Exactly solvable pieces for the mixed-spin (1, 2) Heisenberg model on a bond-depleted triangular lattice, J = (1, 1, 1/2, 1/4)

Spins 1 (A sites) and 2 (B sites) sit on an infinite triangular lattice with 1/12 of its bonds removed. Its 2D cell has four sites (A1, A2, B1, B2), and B2(−1,1) is B2 shifted by (−1,1) cells. Each cell's eleven bonds form four symmetry classes:
class 1, J₁ = 1: A1–B1, A1–B2(−1,1), A2–B1(1,−1), A2–B2 (making squares)
class 2, J₂ = 1: A1–B1(1,0), A1–B2, A2–B1, A2–B2(−1,0) (making squares)
class 3, J₃ = 1/2: B1–B2(−1,0) (making dimers)
class 4, J₄ = 1/4: A1–A2, A1–A2(0,1) (making chains)
H = Σ J Sᵢ·Sⱼ counts each bond once, with ħ = 1. Bound the ground-state energy per site, e.

Decimal bounds are rounded outwards (lower ones down, upper ones up). Gaps and percentages come from the printed numbers.

Let cₖ be the mean of ⟨S·S⟩ over class k. The classes have 1, 1, 1/4 and 1/2 bonds per site, so e = c₁ + c₂ + (1/8)c₃ + (1/8)c₄. An operator inequality on a small piece, averaged over its symmetry copies, constrains c₁, c₂, c₃ and c₄ in any state. Minimizing e under such constraints gives a lower bound. A piece's sites are numbered as listed, and a sum of spins shares its letter with its quantum number.

Single bonds allow −3 ≤ c₁, c₂ ≤ 2 for spins 1 and 2, −6 ≤ c₃ ≤ 4 for spins 2 and 2 and −2 ≤ c₄ ≤ 1 for spins 1 and 1, so e ≥ −7, with the optimum c = (−3, −3, −6, −2).

Stars.
(a) On the four-arm star {A1, B1, B2, B1(1,0), B2(−1,1)}, K = S₂+S₃+S₄+S₅ and T = S₁+K give S₁·K = (1/2)T(T+1) − (1/2)K(K+1) − 1, with minimum −9 at (K, T) = (8, 7) (next −8 at (7, 6), then −7 at (6, 5)). Its bonds 1–2, 1–5 (class 1) and 1–3, 1–4 (class 2) give 2c₁ + 2c₂ ≥ −9, which the last optimum's −12 violates.
(b) On the five-arm star {B1, A1, A2, A1(−1,0), A2(−1,1), B2(−1,0)}, K = S₂+…+S₆ and T = S₁+K give S₁·K = (1/2)T(T+1) − (1/2)K(K+1) − 3, with minimum −14 at (K, T) = (6, 4) (next −12 at (5, 3), then −10 at (4, 2)). Its bonds 1–2, 1–5 (class 1), 1–3, 1–4 (class 2) and 1–6 (class 3) give 2c₁ + 2c₂ + c₃ ≥ −14, which the last optimum's −18 violates.
(c) On the six-arm star {A1, A2, A2(0,1), B1, B2, B1(1,0), B2(−1,1)}, K = S₂+…+S₇ and T = S₁+K give S₁·K = (1/2)T(T+1) − (1/2)K(K+1) − 1, with minimum −11 at (K, T) = (10, 9) (next −10 at (9, 8), then −9 at (8, 7)). Its bonds 1–4, 1–7 (class 1), 1–5, 1–6 (class 2) and 1–2, 1–3 (class 4) give 2c₁ + 2c₂ + 2c₄ ≥ −11, which the last optimum's −16 violates.
By (a), (b) and (c), e = (5/16)(2c₁ + 2c₂) + (1/8)(2c₁ + 2c₂ + c₃) + (1/16)(2c₁ + 2c₂ + 2c₄) ≥ −45/16 − 7/4 − 11/16 = −21/4, now at c = (−2, −5/2, −5, −1).

Simplices.
(d) On the triangle {A1, A2, B2}, T = S₁+S₂+S₃ gives S₁·S₂ + S₁·S₃ + S₂·S₃ = (1/2)T(T+1) − 5, with minimum −5 at T = 0 (next −4 at 1, then −2 at 2). Its bonds 2–3 (class 1), 1–3 (class 2) and 1–2 (class 4) give c₁ + c₂ + c₄ ≥ −5, which the last optimum's −11/2 violates.
(e) On the triangle {A2, B1, B2(−1,0)}, T = S₁+S₂+S₃ gives S₁·S₂ + S₁·S₃ + S₂·S₃ = (1/2)T(T+1) − 7, with minimum −7 at T = 0 (next −6 at 1, then −4 at 2). Its bonds 1–2, 1–3 (class 2) and 2–3 (class 3) give 2c₂ + c₃ ≥ −7, which the last optimum's −10 violates.
The new optimum also rests on a piece of an earlier kind.
(f) On the two-arm star {A1, B1, B2(−1,1)}, K = S₂+S₃ and T = S₁+K give S₁·K = (1/2)T(T+1) − (1/2)K(K+1) − 1, with minimum −5 at (K, T) = (4, 3) (next −4 at (3, 2), then −3 at (2, 1)). Its two bonds of class 1 give 2c₁ ≥ −5, which the last optimum's −4 satisfies.
By (f), (a), (d) and (e), e = (1/8)(2c₁) + (5/16)(2c₁ + 2c₂) + (1/8)(c₁ + c₂ + c₄) + (1/8)(2c₂ + c₃) ≥ −5/8 − 45/16 − 5/8 − 7/8 = −79/16, now at c = (−5/2, −2, −3, −1/2).

Complete multipartite pieces gain nothing, as c = (−5/2, −2, −3, −1/2) still satisfies all 4 inequalities kept for these pieces, which aren't listed here.

Pieces with weighted inner bonds.
(g) On the bow tie {A1, A2, B1, A2(0,1), B2(−1,1)}, K = S₂+S₃, L = S₄+S₅, M = K+L and T = S₁+M give 2S₁·M + S₄·S₅ + S₂·S₃ = T(T+1) − M(M+1) + (1/2)L(L+1) + (1/2)K(K+1) − 10, with minimum −12 at (K, L, M, T) = (1, 1, 2, 1), (1, 2, 3, 2) and (2, 2, 4, 3) (next −11 at (1, 3, 4, 3) and (2, 3, 5, 4)), up to swapping like groups of sites. Its bonds 1–3, 1–5 (class 1), 2–3, 4–5 (class 2) and 1–2, 1–4 (class 4), counted with their weights, give 4c₁ + 2c₂ + 4c₄ ≥ −12, which the last optimum's −16 violates.
(h) On the 5-site piece {A1, B1, B2(−1,1), B2, B1(1,0)}, K = S₄+S₅, L = S₂+S₃+K and T = S₁+L give 3S₁·L + S₄·S₅ = (3/2)T(T+1) − (3/2)L(L+1) + (1/2)K(K+1) − 9, with minimum −24 at (K, L, T) = (2, 6, 5) and (3, 7, 6) (next −23 at (1, 5, 4) and (4, 8, 7)). Its bonds 1–2, 1–3 (class 1), 1–4, 1–5 (class 2) and 4–5 (class 3), counted with their weights, give 6c₁ + 6c₂ + c₃ ≥ −24, which the last optimum's −30 violates.
(i) On the 5-site piece {A1, B1, B2(−1,1), B2, B1(1,0)}, K = S₄+S₅, L = S₂+S₃+K and T = S₁+L give 4S₁·L + S₄·S₅ = 2T(T+1) − 2L(L+1) + (1/2)K(K+1) − 10, with minimum −32 at (K, L, T) = (3, 7, 6) and (4, 8, 7) (next −31 at (2, 6, 5)). Its bonds 1–2, 1–3 (class 1), 1–4, 1–5 (class 2) and 4–5 (class 3), counted with their weights, give 8c₁ + 8c₂ + c₃ ≥ −32, which the last optimum's −39 violates.
(j) On the three-triangle windmill {A1, B2, B1(1,0), A2, B1, A2(0,1), B2(−1,1)}, K = S₂+S₃, L = S₄+S₅, M = S₆+S₇, N = K+L+M and T = S₁+N give 4S₁·N + 2S₆·S₇ + 2S₄·S₅ + S₂·S₃ = 2T(T+1) − 2N(N+1) + M(M+1) + L(L+1) + (1/2)K(K+1) − 26, with minimum −36 at (K, L, M, N, T) = (3, 1, 1, 5, 4), (3, 1, 2, 6, 5), (3, 2, 2, 7, 6), (4, 1, 1, 6, 5) and others (next −35). Its bonds 1–5, 1–7 (class 1), 1–2, 1–3, 4–5, 6–7 (class 2), 2–3 (class 3) and 1–4, 1–6 (class 4), counted with their weights, give 8c₁ + 12c₂ + c₃ + 8c₄ ≥ −36, which the last optimum's −51 violates.
By (g), (h), (i) and (j), e = (1/64)(4c₁ + 2c₂ + 4c₄) + (1/32)(6c₁ + 6c₂ + c₃) + (11/128)(8c₁ + 8c₂ + c₃) + (1/128)(8c₁ + 12c₂ + c₃ + 8c₄) ≥ −3/16 − 3/4 − 11/4 − 9/32 = −127/32, now at c = (−5/2, −3/2, 0, 1/4).

Trial states give upper bounds.
Put B1 and B2 down and A1 and A2 up in every cell. Then 4 of 4, 4 of 4, 0 of 1 and 0 of 2 bonds are antiparallel, so c = (−2, −2, 4, 1) and e ≤ −27/8 = −3.375.
On each antiparallel bond, with i up and j down, now apply exp(−2iθ SˣᵢSʸⱼ), and write s = sin θ, u = cos θ. These gates commute, and a partner of spin S shortens a site's mean spin by u^(2S). Summing 2S over a site's partners gives m = 16 (A1, A2) and 8 (B1, B2). With g = uᵐ⁻¹, a gated bond's ⟨S·S⟩ is multiplied by gᵢgⱼ + s(gᵢ + gⱼ), and any other's by u^(2S) for each partner that its ends don't share:
  c₁ = −2u²² − 2su⁷ − 2su¹⁵
  c₂ = −2u²² − 2su⁷ − 2su¹⁵
  c₃ = 4u⁸
  c₄ = u¹⁶
At s = 0.09, c ≈ (−2.17314, −2.17314, 3.87197, 0.93701) and e ≤ −3.7451.

Each row keeps the pieces above it, except in the last column. Gaps run from the exact fractions above to the −3.7451 of the gated state, relative to its magnitude.
pieces added | inequalities kept for these pieces (the strongest for each left side) | e ≥ | gap | e ≥ from these and single bonds
single bonds | 8 | −7.0000 | 87% | −7.0000
stars | 24 | −5.2500 | 40% | −5.2500
simplices | 2 | −4.9375 | 32% | −6.0000
complete multipartite pieces | 4 | −4.9375 | 32% | −5.8750
pieces with weighted inner bonds | 258 | −3.9688 | 6.0% | −3.9688
The last column also rests on:
  2c₁ + 2c₂ ≥ −10, from equal weights on the square {A1, A2, B1, B2} (opposite corners first)
  c₁ + c₂ + c₃ + c₄ ≥ −12, from equal weights on the square {A1, B2, A2, B1(1,0)} (opposite corners first)
  for simplices, e = (7/8)c₁ + (5/8)c₂ + (1/8)(c₁ + c₂ + c₄) + (1/8)(2c₂ + c₃) ≥ −21/8 − 15/8 − 5/8 − 7/8 = −6
  for complete multipartite pieces, e = (7/16)(2c₁ + 2c₂) + (1/8)(c₁ + c₂ + c₃ + c₄) ≥ −35/8 − 3/2 = −47/8
Of the inequalities kept in all rows together, 276 aren't printed above, as no bound in the table needs them.

So −3.9688 ≤ e ≤ −3.7451. The gated state leaves slack 2.7092 in (g), 1.7943 in (h), 1.1017 in (i) and 3.9053 in (j). Multiplied by 1/64, 1/32, 11/128 and 1/128, that is 19%, 25%, 42% and 14% of the gap of 0.2237. With e ≤ −3.7451, single bonds and the lettered inequalities force −2.500 ≤ c₁ ≤ −0.726; c₂ ≤ −0.461; c₄ ≥ −0.387.

Varying J₂ alone also uses:
  2c₁ + c₃ ≥ −10, from equal weights on the three-arm star {B1, A1, A2(−1,1), B2(−1,0)}
  −2c₂ + c₃ ≥ −6, from weights 1 (2–3) and −1 (1–2, 1–3) on the triangle {A1, B2, B1(1,0)}
  8c₂ + c₃ ≥ −16, from weights 4 (1–2, 1–3) and 1 (2–3) on the triangle {A1, B2, B1(1,0)}
  6c₁ + c₂ + 3c₄ ≥ −16, from weights 3 (1–2, 1–3, 1–4) and 1 (3–4) on the tailed triangle {A1, B2(−1,1), A2, B1}
  4c₁ + 4c₂ + c₃ ≥ −17, from weights 2 (1–2, 1–3, 1–4, 1–5) and 1 (4–5) on the 5-site piece {A1, B1, B2(−1,1), B2, B1(1,0)}
  4c₁ + 3c₂ + 2c₃ + c₄ ≥ −21, from weights 2 (1–2, 1–3, 1–4, 1–5) and 1 (3–4, 3–5) on the 5-site piece {B1, A2(−1,1), A2, A1, B2(−1,0)}
The bound is then a broken line:
J₂ | optimal c | e ≥
0 to 1/24 | (−5/2, 1/2, −5, −1/2) | −51/16 + (1/2)J₂
1/24 to 5/24 | (−5/2, −1/4, −5, −1/4) | −101/32 − (1/4)J₂
5/24 to 13/24 | (−5/2, −5/8, −9/2, −1/8) | −197/64 − (5/8)J₂
13/24 to 13/16 | (−5/2, −1, −3, 0) | −23/8 − J₂
13/16 to 17/16 | (−5/2, −3/2, 0, 1/4) | −79/32 − (3/2)J₂
17/16 to 2 | (−2, −5/2, 4, 3/4) | −45/32 − (5/2)J₂